Adsorbed layer on the square lattice, with a hard core, V₅ and V₆

The infinite square lattice consists of the integer points (x, y), with metric R² = x² + y². Each site has an occupation n = 0 or 1, and H = Σ V nᵢnⱼ, counting each pair once, with couplings labelled by symmetry class. No two particles may form a pair of class 1, 2 or 3. The particles model adatoms on the hollow sites of an fcc(100) face, ignoring any lower symmetry of the substrate.

class | R² | example | pairs per site
1 | 1 | (0,0) to (1,0) | 2
2 | 2 | (0,0) to (1,1) | 2
3 | 4 | (0,0) to (2,0) | 2
5 | 8 | (0,0) to (2,2) | 2
6 | 9 | (0,0) to (3,0) | 2

Bound the least energy per site E₀ at each coverage θ from 0 to close packing, for (V₅, V₆) = (−5, 1), (−4, 3) and (3, −2).

With spatial averages θ = ⟨n⟩ and P = ⟨nᵢnⱼ⟩, the energy per site is E = 2V₅P₅ + 2V₆P₆. An inequality that holds in every state of a small cluster can be averaged over all the cluster's symmetry images. That makes it a linear constraint on these moments in any configuration, periodic or not. Below, a, b, c, … are the values on a cluster's sites, in order, and brackets give the classes of their pairs. Coexisting domains of two structures attain the chord between their points (θ, E). Kanamori's method proves a chord to be E₀ by writing E minus the chord as a sum of nonnegative terms.

For (−5, 1), E = −10P₅ + 2P₆. A search of periodic cells suggests these structures, with moments (θ, P₅, P₆):
I: the empty lattice; (0, 0, 0); E = 0
II: particles only at (0,0), with periods (2,2), (2,−2) (8-site 2√2×2√2 cell); (1/8, 1/8, 0); E = −5/4
III: particles only where 2x − y ≡ 0 mod 6 (6-site cell); (1/6, 1/12, 1/12); E = −2/3
IV: particles only where 2x − y ≡ 0 mod 5 (5-site √5×√5 cell); (1/5, 0, 0); E = 0

On the 4-site cluster a (−2,0), b (1,0), c (0,1), d (0,2) [bc, cd excluded; ac, bd in a further class 4, with R² = 5; ad in 5; ab in 6], the integer N = b+c+d−a has ⟨N⟩ = 2θ and ⟨N²⟩ = 4θ − 2P₅ − 2P₆, so N(N−1) ≥ 0 gives L₁ = θ − P₅ − P₆ ≥ 0.
Chord I–II is exact, as E + 10θ = 10L₁ + 12P₆ ≥ 0.
On the 9-site cluster a (0,0), b (1,0), c (2,0), d (−1,1), e (0,1), f (1,1), g (2,1), k (0,2), l (1,2), add these lines, whose means follow the arrows:
  2k − (a + b + d + e + f + g + l) → −5θ
  −3ck → −3P₅
  dg → P₆
  ag + al + bd + dl − 2(bk + gk) → 0, in class 4
Over 22 allowed states the least sum is −1, so L₂ = 1 − 5θ − 3P₅ + P₆ ≥ 0.
Chord II–III is exact, as E − (14θ − 3) = L₁ + 3L₂ ≥ 0.
On a (0,−1), b (1,−1), c (−1,0), d (0,0), e (1,0), f (2,0), g (0,1), k (1,1), add:
  c + f − 2(a + b + d + e + g + k) → −10θ
  −4cf → −4P₆
  2(ak + bg) − (af + bc + ck + fg) → 0, in class 4
Over 16 allowed states the least sum is −2, so L₃ = 1 − 5θ − 2P₆ ≥ 0.
Chord III–IV is exact, as E − (20θ − 4) = (10/3)L₂ + (2/3)L₃ ≥ 0.
Also 1/5 − θ = (1/5)L₃ + (2/5)P₆, so IV is close-packed.

So at chemical potential μ the ground state has θ = 1/8 for −10 < μ < 14 and θ = 1/6 for 14 < μ < 20. A linear program at fixed θ also bounds E₀, starting from the range that the one-site moment leaves each term alone (Fréchet's inequalities). The table gives its bound at the θ of II, III and IV as larger clusters are admitted, and the worst gap there, relative to |E| = 5/4 of II.

θ | 1/8 | 1/6 | 1/5 | gap
each term alone (Fréchet) | −5/4 | −5/3 | −2 | 160%
plus L on ≤ 4 sites | −5/4 | −5/3 | −2 | 160%
plus L on ≤ 8 sites | −5/4 | −5/3 | −2 | 160%
plus L on ≤ 9 sites | −5/4 | −2/3 | 0 | 0

For (−4, 3), E = −8P₅ + 6P₆. The candidates are:
I: θ = 0, E = 0
II: θ = 1/8, E = −1
IV: θ = 1/5, E = 0

Chord I–II is exact, as E + 8θ = 8L₁ + 14P₆ ≥ 0.
Chord II–IV is exact, as E − ((40/3)θ − 8/3) = (8/3)L₂ + (10/3)P₆ ≥ 0.
So θ = 1/8 for −8 < μ < 40/3.

For (3, −2), E = 6P₅ − 4P₆. The candidates are:
I: θ = 0, E = 0
V: particles only at (0,0), with periods (3,0), (0,3) (9-site 3×3 cell); (1/9, 0, 1/9); E = −4/9
IV: θ = 1/5, E = 0

Chord I–V is exact, as E + 4θ = 4L₁ + 10P₅ ≥ 0.
On a (0,0), b (1,0), c (2,0), d (−1,1), e (0,1), f (1,1), g (2,1), k (0,2), l (1,2), m (2,2), add:
  3g − (a + b + c + e + f + k + l + m) → −5θ
  am + ck → 2P₅
  −4dg → −4P₆
  al + bk + bm + ce + cl + em − 3(ag + gk) → 0, in class 4
Over 28 allowed states the least sum is −1, so L₄ = 1 − 5θ + 2P₅ − 4P₆ ≥ 0.
Chord V–IV is exact, as E − (5θ − 1) = L₄ + 4P₅ ≥ 0.
So θ = 1/9 for −4 < μ < 5.

The searches whose results were kept took 0.2 s, with candidate clusters and inequalities already listed.